Delsarte–Yudin and Cohn–Woo three-point bounds for 49 particles on the sphere S⁵ with the Coulomb repulsion 1/r

N = 49 classical particles lie on the unit sphere in ℝ⁶, and r is the chord between two. The energy E sums 1/r over all 1176 pairs, and E₀ is its minimum.

Bounds are rounded outwards (lower ones down, upper ones up). The percentages that pairs and triples leave or close come from the printed bounds.

With t = x·y = 1 − r²/2, a pair has f(t) = 1/(2 − 2t)^(1/2). The zonal polynomials of S⁵ are P₁ = t, P₂ = (6t² − 1)/5, P₃ = (8t³ − 3t)/5, P₄ = (80t⁴ − 48t² + 3)/35, P₅ = (24t⁵ − 20t³ + 3t)/7, P₆ = (112t⁶ − 120t⁴ + 30t² − 1)/21, … By the addition theorem, each structure factor S_k = 1 + (2/49) Σ_pairs P_k(t) is a sum of squares. For h = Σ c_k P_k,
E = 1200.5 c₀ − 24.5 h(1) + Σ_pairs (f − h) + 24.5 Σ_(k≥1) c_k S_k,
so E₀ ≥ 1200.5 c₀ − 24.5 h(1) if h ≤ f and c₁, c₂, … ≥ 0.

Where should h touch f? The uniform moments are ⟨t^j⟩ = 0, 1/6, 0, 1/16, 0, 1/32, … If S₁ to S_m vanished, a particle's 48 partners would have Σ t^j = 49⟨t^j⟩ − 1 = −1, 43/6, −1, 33/16, −1, 17/32, … up to j = m. Rule m, the Gauss or Radau quadrature for these sums, puts w partners at each root t of a polynomial. As f's derivatives are nonnegative, its Hermite interpolant there is an h ≤ f. Each has c_k ≥ 0, and proves E₀ ≥ 24.5 Σ w f. The last column is the rule's own 1 + Σ w P_(m+1)(t), which no real configuration can make negative. All entries are calculated from the unrounded t and w.
m | polynomial | t (w) | f(t) | lower bound | S_(m+1)
1 | 48t + 1 | −0.021 (48) | 0.6999 | 823.0 | −8.6
2 | (t + 1)(282t − 37) | −1 (6.45), 0.131 (41.55) | 0.5000, 0.7586 | 851.2 | −8.6
3 | 252t² + 30t − 37 | −0.447 (21.61), 0.328 (26.39) | 0.5878, 0.8627 | 869.03 | −2.0
4 | (t + 1)(296t² − 14t − 37) | −1 (1.32), −0.331 (24.45), 0.378 (22.23) | 0.5000, 0.6130, 0.8966 | 871.678 | −0.83
5 | 176t³ + 120t² − 36t − 15 | −0.804 (3.44), −0.270 (23.73), 0.393 (20.83) | 0.5264, 0.6275, 0.9072 | 872.137 | 2.6
At m = 6, the rule has a root outside (−1, 1). Rule 5 has S₇ = 2.4, S₈ = −0.49, S₉ = 0.48, S₁₀ = 1.5, S₁₁ = 1.1. Imposing S_k ≥ 0 up to k = 20 gives 872.154.

For an explicit h of degree 5, round the nodes to −0.8, −0.8, −0.3, −0.3, 0.4, 0.4 (doubled where h is tangent). Calculated unrounded and shown to 6 decimals, f's divided differences are
order 0: 0.527046, 0.527046, 0.620174, 0.620174, 0.912871, 0.912871
order 1: 0.146402, 0.186255, 0.238528, 0.418139, 0.760726
order 2: 0.079706, 0.104547, 0.256587, 0.48941
order 3: 0.049682, 0.1267, 0.332605
order 4: 0.064181, 0.171587
order 5: 0.089505
h = 0.527046 + 0.146402(t + 0.8) + 0.079706(t + 0.8)² + 0.049682(t + 0.8)²(t + 0.3) + 0.064181(t + 0.8)²(t + 0.3)² + 0.089505(t + 0.8)²(t + 0.3)²(t − 0.4)
= 0.706353 + 0.349715t + 0.269322t² + 0.26338t³ + 0.225291t⁴ + 0.089505t⁵
= 0.765321 + 0.465265 P₁ + 0.33708 P₂ + 0.21123 P₃ + 0.098565 P₄ + 0.026106 P₅.
Here f − h = (t + 0.8)²(t + 0.3)²(t − 0.4)² f⁽⁶⁾(ξ)/720 ≥ 0, h(1) = 1.90357 and E₀ ≥ 872.13.

Could real particles follow rule 5? Call its shells A, B, C. The polynomials ℓ_a = Σ ℓ_ak P_k that are 1 on shell a and 0 on the others are 0.0949 − 0.1916 P₁ + 1.3027 P₂, 0.421 − 1.1634 P₁ − 2.3538 P₂, 0.4841 + 1.355 P₁ + 1.051 P₂. Sums of their products would be uniform averages, so a pair in shell c, at t, would carry 49 Σ ℓ_ak ℓ_bk P_k(t)/n_k − ℓ_a(1)δ_bc − ℓ_b(1)δ_ac triangles with the other sides a and b, where n_k = 1, 6, 20 counts harmonics. The table uses the unrounded t and ℓ, and takes each triangle on one of its sides.
ab on c | Gram determinant | count
AA on A | −1.982 | 0.185
AB on A | −0.716 | −0.741
AC on A | 0.06 | 3
BB on A | 0.09 | 7.62
BC on A | 0.296 | 16.848
CC on A | −0.203 | 0.981
BB on B | 0.742 | 10.367
BC on B | 0.757 | 11.253
CC on B | 0.536 | 7.13
CC on C | 0.659 | 11.545
The count is negative for AB on A. The count is positive, although a negative determinant forbids the triangle, for AA on A and CC on A.

For three distinct particles x, y, z let u = x·y, v = x·z, p = y·z − uv and q = (1 − u²)(1 − v²). The zonal polynomials of the azimuths about x become Q₀ = 1, Q₁ = p, Q₂ = (5p² − q)/4, Q₃ = (7p³ − 3pq)/4, Q₄ = (21p⁴ − 14p²q + q²)/8, Q₅ = (33p⁵ − 30p³q + 5pq²)/8, … Averaged over triples, M_k[i, j] = 47⟨u^i v^j Q_k⟩ + ⟨u^(i+j) (1 − u²)^k⟩ is positive semidefinite, by the same addition theorem, and the Gram determinant requires q ≥ p². A semidefinite program adds this up to total degree D, and interval arithmetic verifies its bound.
D | moments | nearest shells t (w) with w > 0.06, uncertified | lower bound | seconds
10 | 66 | −1 (0.3), −0.9 (1.1), −0.49 (9.1), −0.19 (17.3), 0.4 (20.1) | 872.247 | 0.8
12 | 101 | …, −0.5 (8.1), −0.22 (17.2), 0.13 (2), 0.4 (19.2), 0.6 (0.1) | 872.322 | 1.9
14 | 146 | …, −0.55 (4), −0.37 (10.8), −0.13 (11.8), 0.31 (3.9), 0.41 (16.2) | 872.347 | 7.3
16 | 203 | …, −0.44 (10.6), −0.26 (8.8), −0.04 (7.5), 0.39 (14.9), 0.45 (4.5) | 872.399 | 34

The best of 1000 numerical descents has, numerically, 17 kinds of site, with t from −1 to 0.561. Its verified energy gives 872.399 ≤ E₀ ≤ 872.622. Random positions average 912.66, so the correlation energy (the amount that the upper bound saves) is 40.04. Pairs alone leave 1.2% of the correlation energy. Triples close 19.9% of that at D = 10, 35.9% at D = 12, 41.2% at D = 14 and 52.4% at D = 16, leaving 0.56%.

At D = 12 the gain over pairs (uncertified) falls to 85% without M₀, 36% without M₁, 47% without M₂ and 72% without M₃. It stays above 95% without any one of q ≥ p², M₄ and M₅. These tests don't cover the other constraints. At D = 16, S₁ to S₉ are 0, 0.00037, 0, 0.0012, 0.076, 3.0, 0.89, 1.0, 0.15 in the relaxed optimum (where 0 means under 10⁻⁴) and 1.2×10⁻⁷, 0.00014, 0.0018, 0.0042, 0.063, 3.4, 0.19, 1.3, 0.13 in the trial. On the trial, the certificate's slack comes from penalized triangles (51%), M₄ (16%), M₃ (14%), M₂ (7%) and smaller terms (12%). No pair's slack can exceed the gap, so interval bounds on it show that a ground state has every r ≥ 0.32.